Bose–Hubbard model on the Lieb lattice at filling 1/4

Each site of the infinite Lieb lattice (A sites at the corners of squares and B sites on their edges) holds any number of bosons, n = b†b. An A site (1/3 of all) has 4 neighbours, and a B site has 2 neighbours.
H = −Σ_⟨ij⟩ K_ij + Σ u_i, with K_ij = b_i†b_j + h.c. and u = 8n(n − 1).
Bound e, the lowest energy per site at mean density ⟨n⟩ = 1/4.

Bounds and percentage ranges are rounded outwards (lower ends down, upper ends up). Gaps and other percentages come from the printed numbers.

Anderson's bound writes H as a sum of overlapping cluster Hamiltonians h, each at least its lowest level. A chemical potential handles the density: replacing u by v = u + 2.83n shifts e by 0.7075. Each h conserves N = Σ n, so small N can be diagonalized (levels at or near the minimum are rounded down, to certified floors). For the tail of large N, h is bounded by a sum of one-site floors, since ±K_ij ≤ n_i + n_j.
A bond, from A to B, has h = −K₁₂ + ¼v₁ + ½v₂. On |0, 2⟩, |1, 1⟩, |2, 0⟩ it is [10.83, −√2, 0; −√2, 2.1225, −√2; 0, −√2, 5.415]. For N = 0…2 the lowest levels are 0, 0.0005, 1.411. For whole n the floor is 2n² − 2.2925n ≥ 0.6n − 0.8925 on A and 4n² − 3.585n ≥ 0.6n − 0.185 on B, so h ≥ 0.6N − 1.0775, which is at least 0.1225 from N = 2 on. So e ≥ −0.7075 + 4/3 × 0 ≥ −0.708.

For the star of bonds around an A site, let h be u + 1.43n at the centre, plus the mean of 2u + 2.86n − 4K over its 4 neighbours. For N = 0…5 the lowest levels are 0, −0.959, −0.9608, −0.465, 0.546, 2.771. For whole n the floor is 8n² − 10.57n ≥ 6n − 8.57 on the centre and 4n² − 4.285n ≥ 6n − 6.285 on each of 4 tips, so h ≥ 6N − 33.71, which is at least 2.29 from N = 6 on. The stars add up to H with u replaced by u + 1.43n, so e ≥ −0.3575 + 1/3 × (−0.9608) ≥ −0.678.

Trial states bound e from above. The best Gutzwiller product of one-site states that was found has probabilities P(0), P(1), … ≈ 0.676, 0.320, 0.004, <0.001, … with |⟨b⟩| = 0.52 on A, and 0.791, 0.208, 0.001, <0.001, … with |⟨b⟩| = 0.43 on B. From its unrounded amplitudes, on-site energy 0.037 and hopping −0.592 give e ≤ −0.555. Products of clusters of 2 and 1 sites, holding 1/4 of the bonds, give −0.563. Those of 4 sites, holding 9/16 of the bonds, give −0.575.

In the table, a cluster's bonds first have equal weights within a class, each with its share of its ends. Then each u, n and bond gets its own weight. The chemical potential is optimized for every entry. Sectors up to the listed N (lower for a row's smaller clusters) are certified one by one, on symmetric states, which hold the lowest level by Perron–Frobenius. A double star is a bond and every bond that touches it. A ball of radius 2 has the sites within two steps of one, and their bonds. Gaps from the reweighted bounds to −0.575 are relative to T = 0.604, the size of the hopping energy in the cluster product.
clusters | sites | N ≤ | states in the largest sector | e ≥ (equal) | e ≥ (reweighted) | gap | seconds
bonds | 2 | 24 | 25 | −0.708 | −0.708 | 22% | 0.06
stars | 5, 3 | 6 | 27 | −0.703 | −0.678 | 17% | 0.1
double stars | 6 | 7 | 250 | −0.650 | −0.643 | 11% | 0.2
balls of radius 2 | 9, 9 | 11 | 4375 | −0.648 | −0.625 | 8.3% | 2

Once averaged over the lattice's symmetries, a state has the same ⟨n⟩, ⟨u⟩ and ⟨K⟩ throughout each class, and reweighting exploits that. The optimum of the equally weighted balls of radius 2 has these uncertified averages (leaving out a cluster whose bonds' best weights are nearly 0, where any missing share lies):
part | averages | its best share of the class's u or K
α: 1 A site of degree 4 | ⟨n⟩ = 0.30, ⟨u⟩ = 0.036 | 0.70
β: 4 B sites of degree 2 | ⟨n⟩ = 0.21, ⟨u⟩ = 0.007 | 0.99
γ: 4 A sites of degree 1 | ⟨n⟩ = 0.43, ⟨u⟩ = 0.018 | 0.29
4 bonds α–β | ⟨K⟩ = 0.43 | 0.67
4 bonds β–γ | ⟨K⟩ = 0.57 | 0.32
After reweighting, ⟨u⟩ = 0.033 on A sites, ⟨u⟩ = 0.009 on B sites and ⟨K⟩ = 0.48 on bonds. Leaving the weights of n, of u or of the bonds unoptimized gives −0.640, −0.631 or −0.643. With all weights free, also making equivalent sites agree on every P(n) up to n = 4 adds nothing visible. Thus −0.625 ≤ e ≤ −0.575, and the Gutzwiller bound is too high by 3.3% to 12% of T.

With the hopping scaled by s, using reweighted balls of radius 2:
s | e ≥ | Gutzwiller e ≤ | its largest |⟨b⟩|
1/4 | −0.153 | −0.130 | 0.48
1/2 | −0.308 | −0.267 | 0.50
3/4 | −0.465 | −0.409 | 0.51
5/4 | −0.786 | −0.705 | 0.53
3/2 | −0.949 | −0.858 | 0.54
2 | −1.278 | −1.172 | 0.55
As e is concave in s, the true hopping energy at s = 1 is at least (−1.278 + 0.575)/1 = −0.703 and at most (−0.575 + 0.153)/0.75 < −0.562.